Searching for the best lower bound from a fixed number of operators: 6 electrons in 4 orbitals of thionyl fluoride with the three bonds at S each 40° out of plane

Thionyl fluoride (F₂OS, SMILES O=S(F)F, with its heavy atoms numbered from the left), with the three bonds at S each 40° out of plane. Bond lengths in Å: O–S 1.41; S–F4 1.67. We keep 6 electrons in 4 localized RHF/6-31G orbitals, and freeze the other 36. Filled in the mean field: 1 = s(O), 2 = σ(S–F4), 3 = p(F4). Empty: 4 = σ*(O–S–F4).

Let a_p and b_p remove an up and a down electron from orbital p, and E_pq = a_p†a_q + b_p†b_q. Then H = Σ h_pq E_pq + ½ Σ (pq|rs) (E_pq E_rs − δ_qr E_ps) is defined by these rounded integrals, with h_pq = h_qp and (pq|rs) = (qp|rs) = (rs|pq). Any others are set to zero. That can drop small repulsion integrals, apart from their mean field, which we add to h. With that and the rounding, this H is only a model of the active space. Energies are in millihartree.
h11 = −2809, h22 = −3624, h33 = −3396, h44 = −2385, h12 = 38, h13 = −6, h14 = −42, h23 = 52, h24 = −493, h34 = −31
(11|11) = 845, (11|22) = 262, (11|33) = 235, (11|44) = 342, (22|22) = 777, (22|33) = 702, (22|44) = 528, (33|33) = 894, (33|44) = 467, (44|44) = 465
(12|12) = 2, (14|14) = 23, (23|23) = 49, (24|24) = 146, (34|34) = 16
(11|12) = 6, (11|13) = −4, (11|14) = 25, (11|23) = −8, (11|24) = −33, (22|12) = −16, (22|13) = 5, (22|14) = 3, (22|23) = −7, (22|24) = 155, (22|34) = 10, (33|12) = −14, (33|13) = 6, (33|14) = 3, (33|23) = −4, (33|24) = 211, (33|34) = 13, (44|12) = −6, (44|13) = 2, (44|14) = 4, (44|23) = −4, (44|24) = 31, (44|34) = 5
(12|14) = −5, (12|24) = −6, (13|24) = 2, (23|24) = 2, (23|34) = 23, (24|34) = 5

E₀ is the lowest energy of this finite-basis H for 6 electrons with total spin 0. ⟨H⟩ is linear in the moments γ_pq = ⟨E_pq⟩ and Γ(pq|rs) = ⟨E_pq E_rs⟩ − δ_qr γ_ps, the spin-free one- and two-electron reduced density matrices (RDMs). As H is real, we can take the state to be real, with γ_pq = γ_qp and Γ(pq|rs) = Γ(rs|pq) = Γ(qp|sr). Minimizing ⟨H⟩ over all values of the moments that meet a chosen set of necessary conditions is a semidefinite program, and gives a lower bound (the variational 2-RDM method, or bootstrap).

Our operators are the excitations E_pq, the triplet excitations M_pq = √6 b_p†a_q, the singlet pairs S_pq = b_q a_p + b_p a_q, the triplet pairs T_pq = √6 a_q a_p, the hole pairs S† and T†, and c_p = √2 a_p and c†. The square roots only clear fractions. Averaging a state over all directions of its spin leaves γ and Γ unchanged, so we always do so, for trial states too. Then γ and Γ determine the averages of our operators' products. Normal ordering gives
⟨E_pq†E_rs⟩ = δ_pr γ_qs + Γ(qp|rs)
⟨M_pq†M_rs⟩ = 3δ_pr γ_qs − Γ(qp|rs) − 2Γ(qs|rp)
⟨S_pq†S_rs⟩ = Γ(pr|qs) + Γ(ps|qr)
⟨T_pq†T_rs⟩ = Γ(pr|qs) − Γ(ps|qr)
For holes, add 2δ_pq w_rs + 2δ_rs w_pq − δ_ps w_rq − δ_rq w_ps to each Γ(pq|rs), where w = δ − γ.

The N-representability conditions that we impose are:
- Sum rules, two for the number of electrons and one for the total spin: R = Σ γ_pp − 6, R_pq = Σ_r Γ(pq|rr) − 5γ_pq and V_pq = Σ_r Γ(pr|rq) + γ_pq are zero.
- Box bounds: 0 ≤ γ_pp ≤ 2, 0 ≤ Γ(pp|qq) ≤ 4, and any other γ is within ±1 and Γ within ±2.
- ⟨A†A⟩ ≥ 0 for each single operator A above.
- The square O†O has ⟨O†O⟩ ≥ 0 for every real combination O of the operators in a chosen basis, so that their moment matrix ⟨A†B⟩ is positive semidefinite. It has a block for each type of operator, and the constant 1 counts as type E. Complete blocks give the P (S, T), Q (S†, T†) and G (E, M) conditions. With only two holes, Q alone would already be exact.

This H is small enough to diagonalize, so we do that first. To make a trial state, we take the main kets of the exact lowest state, and optimize and round their amplitudes. This trial state, which we don't normalize, gives an upper bound. In its kets, pq creates the singlet pair a_p†b_q† + a_q†b_p†, and pp creates a_p†b_p†.
ψ = 200|11 22 33⟩ − 19|11 33 44⟩ − 3|11 24 33⟩ − 2|11 22 44⟩ − 2|22 33 44⟩ + |11 23 44⟩
Its energy is U ≈ −12462.213, and its correlation energy, counted from its first ket, is 14.2. The orbitals hold 2.00, 1.98, 2.00 and 0.02 electrons. By the gap we mean U minus the lower bound, and by a gain or loss a rise or fall of the lower bound. We also solve with complete blocks beforehand, and use that bound and E₀ to judge our progress and decide when to stop.

We start with an empty basis. The bound is then −15147.

We may add 15 operators, and want the smallest gap. We first choose them greedily. At each step we look for single operators or small groups that would rule out the current minimizer, and shortlist them, mainly by cheap estimates that use ψ. We try each candidate by solving again, and keep the one that raises the bound most per operator. Those that we show or work through are picked afterwards: the winner, and a sample that favours large gains and violations. Choices are made before rounding, and ties or very near ties are broken arbitrarily. Gains, losses and computed bounds follow from the rounded gaps, so a very small gain or loss shows as zero. Moments, matrix entries, weights and other diagnostics are each rounded from unrounded values, so they can disagree in the last digits, or show as zero when small. Numbers are computed in floating point unless they are called proved. Proved bounds are rounded outwards, and the windows between them come from the printed numbers, as do percentages. By the minimizer we mean the optimal moments, taken near their analytic centre if they aren't unique.

The dual solution is a certificate: it writes ⟨H⟩ as the bound plus nonnegative terms, such as weighted squares. A term's slack is its value in ψ, so the slacks add up to the gap and show where the bound, or ψ, falls short. In a tight certificate, an operator's square can therefore have a large weight only if the operator nearly annihilates ψ. A certificate's split into squares isn't unique, so squares that we quote in different places can come from different splits.

Step 1. The gap is 2685. We try 22 candidates, and show 14.
(a) The minimizer has Γ(24|33) = −2 (−0.05 in ψ; coefficient 422 in ⟨H⟩, counting every term with this moment), Γ(23|34) = −2 (0.03 in ψ; coefficient 46 in ⟨H⟩), γ22 = 2, γ24 = 0, γ44 = 0, Γ(22|33) = 4, Γ(23|32) = −2, Γ(33|44) = 0 and Γ(34|43) = 0. For O = M32 − M34,
⟨O†O⟩ = [3γ22 − 2Γ(22|33) − Γ(23|32)] + [3γ44 − 2Γ(33|44) − Γ(34|43)] − 2[3γ24 − Γ(23|34) − 2Γ(24|33)] = 0.00 + 0.00 − 12.00 = −12.00, against less than 0.1 in ψ.
Adding M32 and M34 would constrain Γ(24|33) and Γ(23|34), whose box-bound terms have slack 431 + 61 = 492. They gain 554.
(b) The minimizer has Γ(11|24) = 2 (−0.05 in ψ; coefficient −66 in ⟨H⟩) and Γ(12|41) = 2 (0.03 in ψ; coefficient −10 in ⟨H⟩). For A = S12† and B = S14†,
⟨A†A⟩ = 2 − γ11 − γ22 + Γ(11|22) + Γ(12|21) = 0
⟨A†B⟩ = −γ24 + Γ(11|24) + Γ(12|41) = 4, ⟨B†B⟩ = 2 − γ11 − γ44 + Γ(11|44) + Γ(14|41) = 0
So O = A − B has ⟨O†O⟩ = −8.0, against 0 in ψ.
Adding S12† and S14† would constrain Γ(11|24) and Γ(12|41), whose box-bound terms have slack 547 + 51 = 598. They gain 224.
(c) The minimizer has Γ(11|14) = −2 (0.00 in ψ; coefficient 50 in ⟨H⟩) and Γ(11|12) = −2 (0.00 in ψ; coefficient 12 in ⟨H⟩). For A = M11, B = M14 and C = M12,
⟨A†A⟩ = 3γ11 − 3Γ(11|11) = 0
⟨A†B⟩ = 3γ14 − 3Γ(11|14) = 8, ⟨B†B⟩ = 3γ44 − 2Γ(11|44) − Γ(14|41) = 0
⟨A†C⟩ = 3γ12 − 3Γ(11|12) = 6, ⟨B†C⟩ = 3γ24 − 2Γ(11|24) − Γ(12|41) = −6, ⟨C†C⟩ = 3γ22 − 2Γ(11|22) − Γ(12|21) = 0
So O = A − B − 0.9C has ⟨O†O⟩ = −38, against less than 0.1 in ψ.
Adding M11, M12 and M14 would constrain Γ(11|24), Γ(11|14), Γ(11|12) and Γ(12|41), whose box-bound terms have slack 547 + 84 + 54 + 51 = 736. They gain 596.
Gains from other candidates: E11 and E24 → 368; E24 and E44 → 381; M11 and M12 → 68; M11 and M13 → 33; M11, M14 and M21 → 187; M12 and M14 → 416; M21 and M41 → 400; M23 and M43 → 386; S12 and S14 → 220; S24 and S44 → 381; S23† and S34† → 224.
We keep M32 and M34. Since M34 puts an electron into the nearly full p(F4), it nearly annihilates ψ, and its square averages to only 0.0007 there. The new certificate has M34 in the square of M34 − 0.95 M32, with weight 87, and its cross terms with M34 supply 330 of the coefficient 422 of Γ(24|33) in ⟨H⟩.

Step 2. The gap is 2131. We try 22 candidates, and show 8.
Terms with most slack, taking at most one from each block: 248(2 + Γ(22|24)) has 489; 158(2 − Γ(11|24)) has 325.
(a) The minimizer has Γ(22|24) = −2 (−0.03 in ψ; coefficient 310 in ⟨H⟩), γ22 = 2, γ24 = 0.22, γ44 = 0, Γ(22|22) = 2, Γ(22|44) = 0 and Γ(24|42) = 0. For O = S22† + S24†,
⟨O†O⟩ = [4 − 4γ22 + 2Γ(22|22)] + [2 − γ22 − γ44 + Γ(22|44) + Γ(24|42)] + 2[2Γ(22|24) − 2γ24] = 0.00 + 0.00 − 8.88 = −8.88, against 0.03 in ψ.
Adding S22† and S24† would constrain Γ(22|24), whose box-bound term has slack 489. They gain 441.
(b) The minimizer has Γ(23|23) = −2 (0.00 in ψ; coefficient 49 in ⟨H⟩), γ33 = 2, Γ(22|33) = 4 and Γ(23|32) = −2. For O = M23 − M32,
⟨O†O⟩ = [3γ33 − 2Γ(22|33) − Γ(23|32)] + [3γ22 − 2Γ(22|33) − Γ(23|32)] + 6Γ(23|23) = 0.00 + 0.00 − 12.00 = −12.00, against 0.1 in ψ.
Adding M23 would constrain Γ(23|23) and Γ(23|43), whose box-bound terms have slack 98 + 92 = 190. It gains 190.
Gains from other candidates: M12 and M24 → 70; M14 → 6; M22 → 23; M42 → 38; M43 → 94; M44 → 28.
We keep S22† and S24†. Since S22† puts an electron into the nearly full σ(S–F4), it nearly annihilates ψ, and its square averages to only 0.036 there. The new certificate has S22† in the square of S22† + 0.7 S24†, with weight 104, and its cross terms with S22† supply 292 of the coefficient 310 of Γ(22|24) in ⟨H⟩.

Step 3. The gap is 1690. We try 24 candidates, and show 12.
(a) The minimizer has Γ(22|23) = 2 (0.00 in ψ; coefficient −14 in ⟨H⟩), γ22 = 2, Γ(22|22) = 2, Γ(22|33) = 3.67 and Γ(23|32) = −1.83. For O = M22 + M32,
⟨O†O⟩ = [3γ22 − 3Γ(22|22)] + [3γ22 − 2Γ(22|33) − Γ(23|32)] − 6Γ(22|23) = 0.00 + 0.49 − 12.00 = −11.51, against less than 0.1 in ψ.
Adding M22 would constrain Γ(22|34), Γ(22|23) and Γ(23|42), whose box-bound terms have slack 14 + 10 + 4 = 28. It gains 23. The new minimizer satisfies this square mainly by moving Γ(22|23) from 2 to 0.
(b) The minimizer has Γ(24|24) = −2 (−0.19 in ψ; coefficient 146 in ⟨H⟩), γ44 = 0.17 and Γ(24|42) = −0.17. For O = E24 + 0.6 E42,
⟨O†O⟩ = [γ44 + Γ(24|42)] + 0.36[γ22 + Γ(24|42)] + 1.2Γ(24|24) = 0.00 + 0.66 − 2.40 = −1.74, against 0.51 in ψ.
Adding E24 and E42 would constrain Γ(24|24), whose box-bound term has slack 265. They gain 267.
(c) The minimizer has Γ(44|44) = 0.17. For O = S22† + 0.6 S44†,
⟨O†O⟩ = [4 − 4γ22 + 2Γ(22|22)] + 0.36[4 − 4γ44 + 2Γ(44|44)] + 2.4Γ(24|24) = 0.00 + 1.32 − 4.80 = −3.48, against 1.0 in ψ.
Adding S44† would constrain Γ(24|24) and Γ(24|44), whose box-bound terms have slack 265 + 87 = 352. It gains 370.
Gains from other candidates: M23 → 189; M33 → 36; M42 → 31; S12† → 70; S14† → 24; S23† → 32; S33† → 189; S34† → 21; T23† and T34† → 313.
We keep S44†, which puts a singlet pair into σ*(O–S–F4). To see why S22† and S44† go together, note that S22†|11 33 44⟩ = S44†|11 22 33⟩. These kets have amplitudes −19 and 200 in ψ, so they cancel in S22† + 0.095 S44†. Its square averages to 0 in ψ, against 0.036 for S22† alone. The new certificate has S44† in the square of S22† + 0.41 S24† + 0.1 S44†, with weight 378, and its cross terms with S44† supply all of the coefficient 146 of Γ(24|24) in ⟨H⟩.

In tables, O combines the new operators, and perhaps some already in the basis, so that its square has a negative average at the minimizer.

Steps 4 to 10, showing only what we keep:
step | gap | add | O | ⟨O†O⟩ | in ψ | gain
4 | 1320 | S33† | S24† + 0.8 S33† | −5.6 | <0.01 | 211
5 | 1109 | T23†, T34† | T23† − T34† | −8.0 | 0 | 369
6 | 740 | M11, M12, M14 | M11 − 0.9 M14 − 0.8 M12 | −28 | <0.1 | 361
7 | 379 | M24 | M12 + M24 | −12 | 0.1 | 87
8 | 292.2 | S11† | S11† − S24† | −8.0 | <0.01 | 69.6
9 | 222.6 | M13 | M11 + M13 | −12 | <0.1 | 66.7
10 | 155.9 | M44 | M34 + M44 | −12 | <0.1 | 60.8

With 15 operators added, the bound is −12557.3 and the gap is 95.1.

Later choices can make earlier ones redundant, so we next try swaps. We take out each of the added operators in turn, try up to 20 likely others in its place, and list the best of them. For up to seven rounds we make the best swap, unless it gains very little. After the first round, a table may show only the best swap and a random sample of the others.

Swap 1. The gap is 95.1.
Terms with most slack: 10(2 + Γ(24|34)) has 20; 7.0(2 − Γ(12|24)) has 14; 6.7(2 + Γ(13|32)) has 13.
take out | gap without it | put in | gap then
M11 | 355 | S12† | 214.1
M12 | 240.5 | S12† | 142.8
M13 | 185.3 | T24† | 133.1
M14 | 282.0 | S14† | 130.0
M24 | 183.0 | S23† | 115.2
M32 | 130.2 | S23† | 98.2
M34 | 179.3 | S23† | 115.2
M44 | 155.9 | S34† | 120.8
S11† | 164.8 | M41 | 100.2
S22† | 475 | M42 | 171.7
S24† | 207.5 | M43 | 104.8
S33† | 317 | M23 | 120.3
S44† | 450 | M42 | 146.8
T23† | 121.7 | M42 | 81.9
T34† | 121.7 | M42 | 81.9
Without T23†, the minimizer has Γ(24|34) = −2 (−0.01 in ψ; coefficient 10 in ⟨H⟩) and Γ(22|34) = 2 (0.00 in ψ; coefficient 20 in ⟨H⟩). For A = M42, B = M34 and C = M32,
⟨A†A⟩ = 3γ22 − 2Γ(22|44) − Γ(24|42) = 2.71
⟨A†B⟩ = −3Γ(24|34) = 6, ⟨B†B⟩ = 3γ44 − 2Γ(33|44) − Γ(34|43) = 1.53
⟨A†C⟩ = −2Γ(22|34) − Γ(23|42) = −5.07, ⟨B†C⟩ = 3γ24 − Γ(23|34) − 2Γ(24|33) = 1.53, ⟨C†C⟩ = 3γ22 − 2Γ(22|33) − Γ(23|32) = 1.53
So O = A − 0.9B + 0.8C has ⟨O†O⟩ = −16, against 5.9 in ψ.
We swap T23† for M42.

Swap 2. The gap is 81.9.
take out | gap without it | put in | gap then
M32 | 124.4 | M22 | 92.2
M34 | 181.7 | S23† | 129.9
M42 | 121.7 | M22 | 86.4
M44 | 130.4 | S34† | 94.0
T34† | 81.9 | M22 | 43.5
Without T34†, the minimizer has Γ(22|23) = 1.39 (0.00 in ψ; coefficient −14 in ⟨H⟩), γ22 = 1.94, Γ(22|22) = 1.92, Γ(22|33) = 2.82 and Γ(23|32) = −1.41. For O = M22 + 0.8 M32,
⟨O†O⟩ = [3γ22 − 3Γ(22|22)] + 0.64[3γ22 − 2Γ(22|33) − Γ(23|32)] − 4.8Γ(22|23) = 0.06 + 1.02 − 6.67 = −5.59, against less than 0.01 in ψ.
We swap T34† for M22.

Swap 3. The gap is 43.5.
take out | gap without it | put in | gap then
M11 | 618 | M33 | 43.5
M14 | 591 | S14† | 473
M24 | 350 | M23 | 292.8
M32 | 92.2 | M23 | 52.2
M42 | 86.4 | S12† | 50.1
S22† | 145.8 | M23 | 22.50
Without S22†, the minimizer has Γ(23|23) = −2 (0.00 in ψ; coefficient 49 in ⟨H⟩), γ22 = 1.94, γ33 = 1.22, Γ(22|33) = 2.32 and Γ(23|32) = −1.16. For O = M23 − 0.8 M32,
⟨O†O⟩ = [3γ33 − 2Γ(22|33) − Γ(23|32)] + 0.64[3γ22 − 2Γ(22|33) − Γ(23|32)] + 4.8Γ(23|23) = 0.18 + 1.50 − 9.60 = −7.92, against 0.06 in ψ.
We swap S22† for M23.

Swap 4. The gap is 22.50.
take out | gap without it | put in | gap then
M12 | 556 | M43 | 320
M23 | 145.8 | S22† | 43.5
M32 | 169.5 | S22† | 52.2
M34 | 125.0 | M43 | 43.1
S33† | 75.9 | M43 | 13.82
Without S33†, the minimizer has Γ(34|34) = −2 (−0.02 in ψ; coefficient 16 in ⟨H⟩), Γ(33|44) = 1.92 (0.04 in ψ), γ33 = 1.15, γ44 = 1.81 and Γ(34|43) = −0.96. For O = M43 − 0.8 M34,
⟨O†O⟩ = [3γ33 − 2Γ(33|44) − Γ(34|43)] + 0.64[3γ44 − 2Γ(33|44) − Γ(34|43)] + 4.8Γ(34|34) = 0.57 + 1.63 − 9.60 = −7.40, against 5.8 in ψ.
We swap S33† for M43.

Swap 5. The gap is 13.82.
Slack in each block or other part of the certificate, leaving out any that rounds to zero: box bounds 4.0, M 9.4, S† 0.4.
take out | gap without it | put in | gap then
M12 | 327 | M21 | 179.1
M13 | 84.2 | M31 | 15.71
M14 | 312 | M41 | 198.3
M32 | 152.4 | M21 | 129.1
S24† | 33.8 | M21 | 6.96
S44† | 59.4 | M41 | 13.44
Without S24†, the minimizer has Γ(12|12) = −2 (0.00 in ψ; coefficient 2 in ⟨H⟩), γ11 = 1.78, γ22 = 1.94, Γ(11|22) = 3.44 and Γ(12|21) = −1.72. For O = M12 − M21,
⟨O†O⟩ = [3γ22 − 2Γ(11|22) − Γ(12|21)] + [3γ11 − 2Γ(11|22) − Γ(12|21)] + 6Γ(12|12) = 0.66 + 0.18 − 12.00 = −11.16, against 0.1 in ψ.
We swap S24† for M21.

Swap 6. The gap is 6.96.
Terms with most slack: the square of M23 − 0.54 M32 + 0.17 M34 + 0.14 M22 + … with weight 47 has 5.2.
take out | gap without it | put in | gap then
M11 | 426 | M33 | 6.96
M12 | 197.7 | M41 | 131.8
M13 | 63.1 | M31 | 7.69
M14 | 323 | M41 | 130.0
M21 | 33.8 | M41 | 13.14
M22 | 56.3 | M33 | 6.96
M23 | 143.4 | S33† | 113.1
M24 | 605 | S22† | 331
M32 | 131.0 | S33† | 117.8
M34 | 73.4 | S33† | 41.6
M42 | 296.5 | S22† | 41.3
M43 | 53.9 | S33† | 21.95
M44 | 58.6 | M33 | 6.96
S11† | 52.5 | M41 | 9.39
S44† | 52.5 | M41 | 9.39
These swaps would gain very little, if anything, so we stop.

A greedy search favours the blocks that it has already opened. So for each block that lacks more than 4 operators at the start, we also try filling it first, and using the others only once it stops gaining. In both stages we undo any last steps that gain little per operator. These are the operators picked, with the gap after each:
Block E first: E24 and E44 → 2304; E33 → 1975; E11 → 1336; E42 → 1077; E21 → 946; the constant → 779; E41 → 611; E14 → 497; E31 → 395; E34 → 303; E23 → 165.3; E32 → 50.8; E43 → 19.86; E12 → 15.00.
Block M first: M32 and M34 → 2131; M23 → 1941; M24 and M33 → 1683; M22 → 1262; M42 → 898; M11, M12 and M14 → 204.6; M41 → 140.8; M31 → 77.7; M43 → 31.0; M21 → 9.19; M13 → 8.53.
Block S first: S24 and S44 → 2304; S22 → 1946; S23, S33 and S34 → 1499; S11 → 1433; S14 → 1332; S12 → 1235; S13 → 1189; T12† and T14† → 448; S12† and S14† → 319; S11† → 281.7.
Block S† first: S24† and S44† → 2241; S22† → 1921; S33† → 1699; S11†, S13† and S14† → 1425; S12† → 1132; S34† → 1080; S23† → 984; T12† and T14† → 120.0; T24† → 64.0; T23† → 12.02; T34† → 0.021.
Block T first: we find no operator or small group in it that is worth adding.
Block T† first: we find no operator or small group in it that is worth adding.
We also try a beam search, with a tighter shortlist. It extends each basis by only its most promising candidates, and keeps the best four such bases of each size, counting those with equal gaps as one. It picks these, with the gap after each: M11, M12 and M14 → 2089; M24 → 1693; M33 → 1357; M22 → 842; M42 → 557; M34 → 471; M23 → 336; M32 → 204.6; M13 → 141.9; M43 → 79.4; S11† and S44† → 33.8; M21 → 6.96.

We can also work downwards, by completing blocks and then repeatedly dropping the new operators that the certificate needs least, until few enough are left:
blocks completed | new operators | gap with them all | left after pruning | gap
E | 17 | 14.68 | 1, E12, E13, E14, E21, E22, E23, E24, E32, E33, E34, E41, E42, E43, E44 | 14.82
M | 16 | 8.53 | M12, M13, M14, M21, M22, M23, M24, M31, M32, M33, M34, M41, M42, M43, M44 | 8.53
all | 73 | 0.021 | M12, M14, M21, M23, M32, M34, M41, M43, S11†, S12†, S14†, S22†, S23†, S24†, S44† | 293.4

The best choice that we kept is S11†, S12†, S13†, S14†, S22†, S23†, S24†, S33†, S34†, S44†, T12†, T14†, T23†, T24† and T34†, with a gap of 0.021 against the greedy 95.1. It has 7 operators in common with the greedy choice.

Completing every block, which gives all of P, Q and G, would leave a gap of 0.021. Adding the T1 and T2 conditions as well, ⟨O†O + OO†⟩ ≥ 0 for every cubic O, would leave 0.021.

For a proof in whole numbers, we take the conditions that we chose, and leave out operators or split blocks wherever that loses little. We then search for whole numbers near their sum-of-squares certificate for 100⟨H⟩, by lattice reduction and simulated annealing, having found nothing good enough for 40⟨H⟩. Each Gram matrix Z below is given by its lower triangle. It is positive semidefinite, since in Gaussian elimination every pivot is positive, and so Σ Z_AB ⟨A†B⟩ ≥ 0.

S12†: 65991
S23†: −250 62770
S11†: 900 0 53745
S13†: −1000 −100 −700 49430
S24†: −400 350 −250 0 42602
S14†: −3450 100 1000 −250 300 39601
S22†: −200 −950 50 0 6200 −300 39596
S33†: 0 −800 0 −200 1150 0 1225 27399
S34†: 100 10150 0 −100 −550 −400 100 400 17929
S44†: 0 250 575 0 0 −50 3650 400 0 356
Pivots: 65991, 62769, 53733, 49406, 42597, 39397, 38674, 27328, 16261, 0.03

T24†: 89317
T23†: 400 53518
T14†: 400 −100 53498
T34†: −50 −5409 −92 47000
T12†: −300 −58 −5391 100 46965
Pivots: 89317, 53516, 53496, 46453, 46421

Sum rules: 256177 R − 33268 R11 − 2600 R12 + 1384 R13 + 800 R14 − 53488 R22 + 400 R23 + 11082 R24 + 7400 R33 + 500 R34 − 25631 R44 − 31972 V11 + 200 V12 + 616 V13 + 200 V14 + 13146 V22 + 2000 V23 − 4882 V24 − 17498 V33 + 500 V34 + 48169 V44
Subtract the averages of all these from 100⟨H⟩. For example, these coefficients of 100⟨H⟩ split as follows:
γ24: −98600 = −38200 (S†) − 108 (T†) − 60292 (sum rules)
Γ(11|24): −6600 = −6900 (S†) − 10782 (T†) + 11082 (sum rules)
Γ(12|21): 200 = 65991 (S†) − 46965 (T†) − 18826 (sum rules)
Γ(14|14): 2300 = 2300 (S†)
Γ(22|24): 31000 = 24800 (S†) + 6200 (sum rules)
Γ(23|32): 4900 = 62770 (S†) − 53518 (T†) − 4352 (sum rules)
Γ(23|34): 4600 = 20300 (S†) − 10818 (T†) − 4882 (sum rules)
Γ(24|24): 14600 = 14600 (S†)
Γ(24|33): 42200 = 20300 (S†) + 10818 (T†) + 11082 (sum rules)
The remainder is −1245756 − 54γ11 − 16γ22 − 62Γ(11|33) + 40Γ(13|31) + 2Γ(33|44), which by the box bounds is at least −1246224.
So E₀ ≥ −1246224/100. The computed bound was −12462.234, so this shorter proof gives up 0.006.

With the trial state, we have proved −12462.240 ≤ E₀ ≤ −12462.212, a window of 0.028, or 0.20% of ψ's correlation energy. Our earlier diagonalization gave E₀ ≈ −12462.234, so the lower bound is off by 0.006 and the upper by 0.022.